Weighted cluster bounds for the t–J model on a chain with triangles and five sites per cell at n = 4/5

Spin-½ electrons move on an infinite one-dimensional lattice with sites A, B, C, D and E in each cell, and the operators c are projected so that no site is doubly occupied. Each cell's bonds, with the far end's cell offset in brackets, are of four types:
  α: A–C, A–E
  β: B–D
  γ: C–D, D–E, C–D(1), E–D(1)
  δ: C–E
Coordination numbers are 2 for A, 1 for B, 4 for C and E, and 5 for D.

  H = Σ_bonds [−t T_ij + J(S_i·S_j − (1/4) n_i n_j)],

with T_ij = Σ_σ (c†_iσ c_jσ + h.c.), n_i = n_i↑ + n_i↓ and S_i the spin at i. Here t = 1 and J = 1. There are n = 4/5 electrons per site, or 4 per cell, and e is the ground-state energy per site. How well do clusters of 2 to 10 sites bound e from below?

Bounds are rounded outwards (lower ones down, upper ones up). Unless stated otherwise, gaps and percentages come from the printed numbers.

Single bonds. First write H as a sum of two-site operators h.
  α, 2 per cell (1 = A, 2 = C): h = −T_12 + S_1·S_2 − 0.25 n_1 n_2. With N = 0 to 2 electrons the lowest levels are 0, −1 and −1.
  β, 1 per cell (1 = B, 2 = D): the same h as α.
  γ, 4 per cell (1 = C, 2 = D): the same h as α.
  δ, 1 per cell (1 = C, 2 = E): the same h as α.
The minima add, so e ≥ [2 × (−1) − 1 + 4 × (−1) − 1]/5 = −1.6000.

Upper bounds come from trial states. Uncorrelated sites, filled at random, have energy −0.256. A Fermi sea with one fixed spin direction on each site in a tripled cell (hardly any net spin, densities that differ by up to 0.75 on equivalent sites) gives e ≤ −0.69569. Matrix-product states of bond dimension 16, 40 and 100 give e ≤ −1.03535, −1.03614 and −1.03615. A gap is the distance from a lower bound to −1.03615, relative to the energy −0.256 + 1.03615 = 0.78015 gained over the uncorrelated sites.

Anderson's clusters. Averaging a ground state over the lattice's symmetries keeps its energy and gives equivalent terms equal means. The equivalent sites are C ~ E. So if a cluster operator h has the same total coefficient, for each type of term, as one cell of H − μ Σ n_i, then 5e − 4μ = ⟨h⟩, which is at least the lowest level λ of h over all sectors of particle number and Sᶻ. Each bound has its own best μ, and a cluster's means refer to a mixture of the lowest states of h with the right density. Several clusters (I, II, …) may share h, and then their λ add. In equal sharing, each of them counts once for every symmetric copy that it has per cell. The table gives the lower bound on e when each total is shared equally, and when the shares are optimized. Sites are named by position, so B1 is site B of cell 1.
row | sites | shape | bonds | largest sector | equal weights | optimized | gap | seconds
(a) | A0 C0 E0; B0 C0 D0 | triangle; path | 2α 1δ; 1β 1γ | 6 | −1.51909 | −1.44724 | 53% | <0.1
(b) | A0 C0 D0 E0; B0 C0 D0 E0 | two triangles; triangle, one dangling site | 2α 2γ 1δ; 1β 2γ 1δ | 12 | −1.24121 | −1.21100 | 22% | 0.1
(c) | A0 B0 C0 D0 E0 | two triangles, one dangling site | 2α 1β 2γ 1δ | 30 | −1.20106 | −1.20106 | 21% | <0.1
(d) | A0 B0 C0 D0 E0 D1 | three triangles, one dangling site | 2α 1β 4γ 1δ | 90 | −1.08719 | −1.07651 | 5.2% | 0.1
(e) | A0 B0 C0 D0 E0 B1 D1 | three triangles, two dangling sites | 2α 2β 4γ 1δ | 210 | −1.07239 | −1.07239 | 4.6% | <0.1
(f) | A0 C0 E0 A1 B1 C1 D1 E1 | four triangles, one dangling site | 4α 1β 4γ 2δ | 560 | −1.08777 | −1.08777 | 6.6% | 0.1
(g) | A0 C0 D0 E0 B1 C1 D1 E1 | four triangles, one dangling site | 2α 1β 6γ 2δ | 560 | −1.09669 | −1.05343 | 2.2% | 0.5
(h) | A0 C0 D0 E0 A1 B1 C1 D1 E1 | five triangles, one dangling site | 4α 1β 6γ 2δ | 1680 | −1.08867 | −1.05019 | 1.8% | 2
(i) | A0 C0 D0 E0 A1 B1 C1 D1 E1 D2 | six triangles, one dangling site | 4α 1β 8γ 2δ | 4200 | −1.06983 | −1.04468 | 1.1% | 3
With equal weights (f), (g) and (h) each lose to some smaller cluster. Optimized, (g) with 8 sites beats every equal-weight row.

Number the sites as listed, from 1. Row (a) has bonds α 12 13, δ 23 in I and β 13, γ 23 in II. Its optimized weights, at μ = 1.43, round to
  h on I = −2(T_12 + T_13)/2 − T_23 + 2(S_1·S_2 + S_1·S_3)/2 + S_2·S_3 − 0.5(n_1 n_2 + n_1 n_3)/2 − 0.25 n_2 n_3 − 1.43 n_1 − 3.07(n_2 + n_3)/2.
  h on II = −T_13 − 4 T_23 + S_1·S_3 + 4 S_2·S_3 − 0.25 n_1 n_3 − n_2 n_3 − 1.43 n_1 + 0.21 n_2 − 1.43 n_3.
With 0, 1, 2, … electrons the lowest levels are about 0.00, −3.50, −6.001, −6.000 on I; 0.00, −4.87, −6.959, −6.953 on II. The proved minima give e ≥ [−6.00083 − 6.95867 + 1.43 × 4]/5 = −1.44790. A separate certificate, not shown, has less rounded coefficients, and its own minima over all particle numbers give −1.44724.

Row (b) has bonds α 12 14, γ 23 34, δ 24 in I and β 13, γ 23 34, δ 24 in II. Its optimized weights, at μ = 1.11, round to
  h on I = −2(T_12 + T_14)/2 − 4(T_23 + T_34)/2 − 0.41 T_24 + 2(S_1·S_2 + S_1·S_4)/2 + 0.96(S_2·S_3 + S_3·S_4)/2 + 0.04 S_2·S_4 − 0.5(n_1 n_2 + n_1 n_4)/2 − 1.31(n_2 n_3 + n_3 n_4)/2 − 0.21 n_2 n_4 − 1.11 n_1 − 1.15(n_2 + n_4)/2 − 1.32 n_3.
  h on II = −T_13 − 0.59 T_24 + S_1·S_3 + 3.04(S_2·S_3 + S_3·S_4)/2 + 0.96 S_2·S_4 − 0.25 n_1 n_3 + 0.31(n_2 n_3 + n_3 n_4)/2 − 0.04 n_2 n_4 − 1.11 n_1 − 1.07(n_2 + n_4)/2 + 0.21 n_3.
The levels are about 0.00, −4.30, −6.87, −7.077, −7.070 on I; 0.00, −1.65, −3.08, −3.419, −3.421 on II. The proved minima give e ≥ [−7.07745 − 3.42149 + 1.11 × 4]/5 ≥ −1.21179. A separate certificate with less rounded coefficients gives −1.21100.

Row (d) has bonds α 13 15, β 24, γ 34 36 45 56, δ 35. Its optimized weights, at μ = 0.4, round to
  h = −2(T_13 + T_15)/2 − T_24 − 2.16(T_34 + T_45)/2 − 1.84(T_36 + T_56)/2 − T_35 + 2(S_1·S_3 + S_1·S_5)/2 + S_2·S_4 + 2.58(S_3·S_4 + S_4·S_5)/2 + 1.42(S_3·S_6 + S_5·S_6)/2 + S_3·S_5 − 0.5(n_1 n_3 + n_1 n_5)/2 − 0.25 n_2 n_4 − 0.73(n_3 n_4 + n_4 n_5)/2 − 0.27(n_3 n_6 + n_5 n_6)/2 − 0.25 n_3 n_5 − 0.4 n_1 − 0.4 n_2 − 0.8(n_3 + n_5)/2 + 0.15 n_4 − 0.55 n_6.
The levels are about 0.00, −3.39, −5.88, −6.78, −6.981, −6.983, −6.70. The proved minimum gives e ≥ [−6.98278 + 0.4 × 4]/5 ≥ −1.07656. A separate certificate with less rounded coefficients gives −1.07651.

Row (h) has bonds α 12 14 57 59, β 68, γ 23 28 34 48 78 89, δ 24 79. In its certificate, at μ = 0.737, h is the sum over rows of the coefficient times the average of the operators.
operators | equal share | mean at equal shares (uncertified) | optimized coefficient, rounded
T_ij on α bonds, total −2:
  T_12, T_14 | 1/2 | 0.26 | −1.919
  T_57, T_59 | 1/2 | 0.53 | −0.081
T_ij on γ bonds, total −4:
  T_23, T_34 | 1/3 | 0.47 | −1.217
  T_28, T_48 | 1/3 | 0.20 | −1.773
  T_78, T_89 | 1/3 | 0.27 | −1.01
T_ij on δ bonds, total −1:
  T_24 | 1/2 | 0.59 | −0.851
  T_79 | 1/2 | 0.62 | −0.149
S_i·S_j on α bonds, total 2:
  S_1·S_2, S_1·S_4 | 1/2 | −0.11 | 1.808
  S_5·S_7, S_5·S_9 | 1/2 | −0.20 | 0.192
n_i n_j on α bonds, total −0.5:
  n_1 n_2, n_1 n_4 | 1/2 | 0.60 | −0.378
  n_5 n_7, n_5 n_9 | 1/2 | 0.44 | −0.122
S_i·S_j on γ bonds, total 4:
  S_2·S_3, S_3·S_4 | 1/3 | −0.19 | 1.147
  S_2·S_8, S_4·S_8 | 1/3 | −0.06 | 2.169
  S_7·S_8, S_8·S_9 | 1/3 | −0.09 | 0.684
n_i n_j on γ bonds, total −1:
  n_2 n_3, n_3 n_4 | 1/3 | 0.48 | −1.348
  n_2 n_8, n_4 n_8 | 1/3 | 0.58 | 0.559
  n_7 n_8, n_8 n_9 | 1/3 | 0.56 | −0.211
S_i·S_j on δ bonds, total 1:
  S_2·S_4 | 1/2 | −0.27 | 0.846
  S_7·S_9 | 1/2 | −0.28 | 0.154
n_i n_j on δ bonds, total −0.25:
  n_2 n_4 | 1/2 | 0.40 | 0.155
  n_7 n_9 | 1/2 | 0.38 | −0.405
n_i on A, total −0.737:
  n_1 | 1/2 | 0.90 | −0.792
  n_5 | 1/2 | 0.75 | 0.055
n_i on C and E, total −1.474:
  n_2, n_4 | 1/2 | 0.70 | −2.001
  n_7, n_9 | 1/2 | 0.69 | 0.527
n_i on D, total −0.737:
  n_3 | 1/2 | 0.78 | 0.659
  n_8 | 1/2 | 0.86 | −1.396
The terms that leave no choice add −T_68 + S_6·S_8 − 0.25 n_6 n_8 − 0.737 n_6.
The levels are about 0.00, −3.60, −6.24, −7.39, −8.14, −8.193, −8.199, −8.199, −8.199, −8.199. The proved minimum gives e ≥ [−8.19931 + 0.737 × 4]/5 ≥ −1.05027. A separate certificate with less rounded coefficients gives −1.05019. Equal weights let ⟨T_23⟩ exceed ⟨T_28⟩ by 0.27, and the optimum brings both to about 0.27.

Reweighting (h) gains 0.03848, or 73% of its gap at equal weights. By the unrounded bounds of separate runs, reweighting only S_i·S_j gives 61% of that gain, only T_ij gives 50%, only n_i n_j gives 27% and only n_i gives 16%. Reweighting all but S_i·S_j gives 86%, all but T_ij gives 91%, all but n_i n_j gives 99% and all but n_i gives 95%.

The gap 0.01404 of (h) splits among the terms of H by the difference of their uncertified means:
term | coefficient per site | mean in the bound | in the best trial state | part of the gap
T_ij on α bonds | −0.4 | 0.43496 | 0.49333 | −0.02335
T_ij on β bonds | −0.2 | 0.13767 | 0.09384 | 0.00877
T_ij on γ bonds | −0.8 | 0.26954 | 0.22286 | 0.03734
T_ij on δ bonds | −0.2 | 0.59244 | 0.60088 | −0.00169
S_i·S_j on α bonds | 0.4 | −0.17488 | −0.18338 | −0.00340
n_i n_j on α bonds | −0.1 | 0.50066 | 0.46101 | 0.00397
S_i·S_j on β bonds | 0.2 | −0.46674 | −0.54473 | −0.01560
n_i n_j on β bonds | −0.05 | 0.80874 | 0.85198 | −0.00216
S_i·S_j on γ bonds | 0.8 | −0.09188 | −0.06981 | 0.01766
n_i n_j on γ bonds | −0.2 | 0.55859 | 0.58218 | −0.00472
S_i·S_j on δ bonds | 0.2 | −0.27802 | −0.29363 | −0.00312
n_i n_j on δ bonds | −0.05 | 0.39849 | 0.39151 | 0.00035
These approximate parts add up to 0.01405.

Result: −1.04468 ≤ e ≤ −1.03615, a gap of 1.1%. The lower bound comes from row (i), by a separate certificate that is not shown. The best mean-field energy found, −0.69569, is too high by 0.34046 to 0.34899.